Moment bounds for a triangle of two-orbital ions with eight electrons

The cluster has six orbitals and eight electrons, with model parameters in eV:
- ions A, B and C: orbitals a and b at ε = 0, with b raised by 0.5; U = 2, J = 0.3
Each atom has Σ εᵢnᵢ + U Σ nᵢ↑nᵢ↓, plus Kanamori's (U − 5J/2)nᵢnⱼ − 2J Sᵢ·Sⱼ + J(c†ᵢ↑c†ᵢ↓cⱼ↓cⱼ↑ + h.c.) for each pair of its orbitals. The hopping −t Σσ (c†ᵢσ cⱼσ + h.c.) has t = 0.8 for A(a)–B(a), B(a)–C(a) and A(a)–C(a); t = 0.4 for A(b)–B(b), B(b)–C(b) and A(b)–C(b).

E(S) is this finite model's lowest energy with total spin S, measured from 11.6 eV, the rounded minimum without hopping. Do high-degree operators on single atoms or bilinears between atoms give the better lower bound?

Bounds are rounded outwards (lower ones down, upper ones up, after a tiny safety margin that can shift even round values). Gaps and percentages come from the printed numbers, and those marked ≤ are rounded up.

Writing n(s) for n electrons with spin s, the interacting atoms have these lowest energies at and near their fillings:
- A, B and C: 1(1/2) at 0; 2(0) at 1.917; 2(1) at 1.6; 3(1/2) at 5; 4(0) at 10

Without hopping, a lowest state has 2(1) on A, 3(1/2) on B and 3(1/2) on C, at 1.6 + 5 + 5. With it, numerical eigenvectors give E(0) ≤ −1.28445, E(1) ≤ −1.37349 and E(2) ≤ −1.59999. For certified lower bounds we minimize ⟨H⟩ over symmetric moments that make ⟨X†Y⟩ positive semidefinite for X and Y in one list for the whole cluster, in a state annihilated by Σnᵢ − 8, by the total Sᶻ − S and S⁺, and by operators that lead to an impossible sector. The list always has 1, c, c† and the bilinears within each atom.

One route adds the bilinears between atoms, which gives the D, Q and G conditions. The other makes each interacting atom's density matrix positive, and adds the spin-½ parts of its cubic operators c†cc and quintic ones c†c†ccc, with adjoints, in which just one orbital, a hopping one, appears an odd number of times. For example, with A's orbitals numbered in order, the commutator of c₁↑ with that atom's energy is 2n₁↓c₁↑ + 1.1n₂↑c₁↑ + 1.4n₂↓c₁↑ − 0.3S⁻₂c₁↓ + 0.3c†₁↓c₂↓c₂↑. Spin dressing adds Sᶻc↑ + S⁻c↓, with an ion's spin and another atom's hopping electron.

constraints | moments for each S | seconds | E(0) ≥ | E(1) ≥ | E(2) ≥ | gap/|E(2)|
atomic density matrices | 27, 51, 51 | 0.1 | −2.001 | −2.001 | −1.901 | 19%
those + cubic | 55, 107, 107 | 0.2 | −1.915 | −1.837 | −1.6100 | 0.63%
those + cubic + quintic | 115, 227, 227 | 0.6 | −1.814 | −1.786 | −1.6100 | 0.63%
DQG | 50, 108, 108 | 0.2 | −1.578 | −1.530 | −1.60001 | ≤0.01%
DQG + atomic density matrices | 53, 113, 113 | 0.3 | −1.576 | −1.530 | −1.60001 | ≤0.01%
both routes | 133, 273, 273 | 1.1 | −1.568 | −1.517 | −1.60001 | ≤0.01%
both + spin dressing | 165, 343, 343 | 1.9 | −1.508 | −1.510 | −1.60001 | ≤0.01%

For the quintet, which hopping takes down to −1.60 eV, DQG ends within 0.02 meV, while the atomic route leaves 10.01 meV. The trial states put the triplet 226.5 meV above the quintet, and the table proves at least 89.99 meV. These are some uncertified optimal moments for S = 2, each rounded on its own, where a hop is Σσ (c†c + h.c.).

mean of | first row | with cubic | DQG | last row | trial state, symmetrized
electrons in A(a) | 1.333 | 1.345 | 1.333 | 1.333 | 1.333
electrons in A(b) | 1.333 | 1.322 | 1.333 | 1.333 | 1.333
spin squared on A | 1.167 | 1.201 | 1.203 | 1.203 | 1.203
hop A(a)–B(a) | 0.667 | 0.647 | 0.650 | 0.650 | 0.650
hop A(b)–B(b) | 0.667 | 0.637 | 0.650 | 0.650 | 0.650
spin product of A and B | 0.417 | 0.400 | 0.398 | 0.398 | 0.398

Scaling every hopping changes the comparison as follows.

S | factor | E(S) ≤ | with cubic | gap | DQG | gap
0 | 0.25 | −0.2367 | −0.3054 | 29% | −0.377 | 59%
0 | 0.5 | −0.5274 | −0.771 | 46% | −0.695 | 32%
0 | 2 | −3.6389 | −4.349 | 20% | −3.792 | 4.2%
0 | 4 | −9.8107 | −9.9035 | 0.95% | −9.8189 | 0.084%
1 | 0.25 | −0.2372 | −0.2885 | 22% | −0.354 | 49%
1 | 0.5 | −0.5522 | −0.753 | 36% | −0.665 | 20%
1 | 2 | −3.7658 | −4.282 | 14% | −3.8136 | 1.3%
1 | 4 | −9.2924 | −9.518 | 2.4% | −9.3052 | 0.14%
2 | 0.25 | −0.19999 | −0.20004 | ≤0.03% | −0.20001 | ≤0.02%
2 | 0.5 | −0.45104 | −0.5149 | 14% | −0.45105 | ≤0.01%
2 | 2 | −3.96870 | −3.9709 | 0.055% | −3.96871 | ≤0.01%
2 | 4 | −8.75152 | −8.75210 | ≤0.01% | −8.75153 | ≤0.01%